Weighted Anderson clusters for the spin-(1, ½, ½) Heisenberg distorted diamond chain

Each cell n ∈ ℤ has spins aₙ, bₙ and cₙ of lengths 1, ½ and ½ (ħ = 1), and

H = Σₙ [aₙ·bₙ + cₙ·aₙ₊₁ + 0.25 bₙ·cₙ + 0.5 (aₙ·cₙ + bₙ·aₙ₊₁)].

Bound the ground-state energy per cell, e, by sharing each coupling among its copies in a finite cluster, equally and then optimally.

Gaps come from the printed, rounded bounds.

If the translates of K add up to H, then e is at least K's lowest level. All bounds are verified and rounded outwards. On the consecutive sites a₁, b₁, c₁, a₂ (written a₁…a₂), equal shares give

K = a₁·b₁ + c₁·a₂ + (1/4) b₁·c₁ + (1/2) (a₁·c₁ + b₁·a₂).

For total spin 1, with a₁ + b₁ and a₁ + b₁ + c₁ of lengths (½, 0), (½, 1), (3/2, 1) or (3/2, 2), the matrix is [[−23/16, 7√2/12, 1/3, 0], [7√2/12, −61/48, −√2/6, √10/12], [1/3, −√2/6, 1/48, 5√5/24], [0, √10/12, 5√5/24, −5/16]]. The sectors of K begin at −(13 + 2√57)/16 ≈ −1.756 for total spin 0 (2 multiplets), −2.29004 for 1 (4), −0.6875 for 2 (3) and 1.5625 for 3 (1). So e ≥ −2.291.

On a₁…b₂, equal shares give

K = (1/2) (a₁·b₁ + a₂·b₂ + a₁·c₁ + b₁·a₂) + c₁·a₂ + (1/4) b₁·c₁.

The sectors of K begin at −2.274 for total spin ½ (6 multiplets), −1.765 for 3/2 (7), −0.622 for 5/2 (4) and 1.5625 for 7/2 (1). So e ≥ −2.274.

The lowest multiplet has ⟨a₁·b₁⟩ = −0.86 and ⟨a₂·b₂⟩ = −0.92. To first order, moving part of a positive coupling to a copy with a higher mean raises the level. Optimizing and rounding gives

K = 0.75 a₁·b₁ + 0.25 a₂·b₂ + c₁·a₂ + 0.25 b₁·c₁ + 0.5 a₁·c₁ + 0.5 b₁·a₂.

The sectors of K begin at −2.2682 for total spin ½, −1.987 for 3/2, −0.607 for 5/2 and 1.5625 for 7/2. So e ≥ −2.269.

Matrix-product states of bond dimension χ give e ≤ −2.041 (χ = 2), −2.137 (χ = 4), −2.168 (χ = 8) and −2.1687 (χ = 16 to 48). For 11 of the 21 clusters tried, picked by their results, the table has the lower bound with equal shares, that level's total spin, and the bound with optimized shares. A gap is the distance to −2.1687 as a fraction of |e| ≈ 2.1687.

cluster | spins | states | equal shares | total spin | gap | optimized | gap | time
a₁…a₂ | 4 | 36 | −2.291 | 1 | 5.6% | −2.291 | 5.6% | 0.01 s
b₁…c₂ | 5 | 48 | −2.268 | 1 | 4.6% | −2.268 | 4.6% | 0.01 s
a₁…c₂ | 6 | 144 | −2.271 | 0 | 4.7% | −2.268 | 4.6% | 0.01 s
a₁…a₃ | 7 | 432 | −2.228 | 1 | 2.7% | −2.200 | 1.4% | 0.03 s
a₁…b₃ | 8 | 864 | −2.229 | ½ | 2.8% | −2.196 | 1.3% | 0.07 s
a₁…c₃ | 9 | 1728 | −2.216 | 0 | 2.2% | −2.196 | 1.3% | 0.1 s
b₁…b₄ | 10 | 3456 | −2.221 | ½ | 2.4% | −2.186 | 0.80% | 0.2 s
c₁…c₄ | 10 | 3456 | −2.221 | ½ | 2.4% | −2.186 | 0.80% | 0.2 s
a₁…a₄ | 10 | 5184 | −2.204 | 1 | 1.6% | −2.180 | 0.52% | 0.5 s
a₁…b₄ | 11 | 10368 | −2.210 | ½ | 1.9% | −2.1784 | 0.45% | 1 s
c₁…a₅ | 11 | 10368 | −2.210 | ½ | 1.9% | −2.1784 | 0.45% | 0.9 s

So −2.1784 ≤ e ≤ −2.1687. The lower bound comes from the row a₁…b₄, by a separate certificate that is not printed. Optimized, a₁…a₃ already beats the −2.204 of ten spins with equal shares. The cluster b₁…b₄, which cuts a₁·b₁, a₁·c₁ on the left and b₄·c₄, a₄·c₄, b₄·a₅ on the right, leaves an optimized gap of 0.0173, which is 1.5 times the 0.0113 of a₁…a₄, which cuts c₀·a₁, b₀·a₁ on the left and a₄·b₄, a₄·c₄ on the right. On a₁…c₃ optimizing gains 0.020. With the rest kept equal, reweighting aₙ·bₙ and cₙ·aₙ₊₁ alone recovers 36% of the unrounded gain; bₙ·cₙ alone, 1%; aₙ·cₙ and bₙ·aₙ₊₁ alone, 22% (separate gains need not add up).

On c₁…a₅, the rounded shares below, listed from left to right, prove e ≥ −2.17841. This cluster's −2.1784 in the table above uses the shares before rounding. At the optimum, some state of the lowest level gives all copies of a term one mean. The means are uncertified.

term | copies' means at equal shares | new shares | common mean at the optimum | trial state
aₙ·bₙ | −0.91, −0.89, −0.86 | 0.07, 0.54, 0.39 | −0.899 | −0.908
cₙ·aₙ₊₁ | −0.97, −0.86, −0.85, −0.92 | 0.02, 0.4, 0.53, 0.05 | −0.899 | −0.908
bₙ·cₙ | 0.20, 0.21, 0.21 | 0.19, −0.13, 0.19 | 0.193 | 0.185
aₙ·cₙ | −0.48, −0.48, −0.47 | 0.13, 0.22, 0.15 | −0.428 | −0.399
bₙ·aₙ₊₁ | −0.44, −0.45, −0.55 | 0.16, 0.22, 0.12 | −0.428 | −0.399

Periodic rings have the uncertified energies per cell −2.2677 for 2 cells (below [−2.1784, −2.1687]), −2.1955 for 3 (below) and −2.1778 for 4 (inside).

With coupling J on aₙ·cₙ and bₙ·aₙ₊₁, the cluster a₁…b₂ has these rounded best shares. The upper bounds use χ ≤ 16.

J | equal-share bound | shares of aₙ·bₙ | e ≥ | e ≤
0.25 | −2.053 | 0.5, 0.5 | −2.053 | −2.028
0.75 | −2.609 | 0.75, 0.25 | −2.582 | −2.417
1 | −3.003 | 1, 0 | −2.9375 | −2.740
1.5 | −3.879 | 1, 0 | −3.747 | −3.514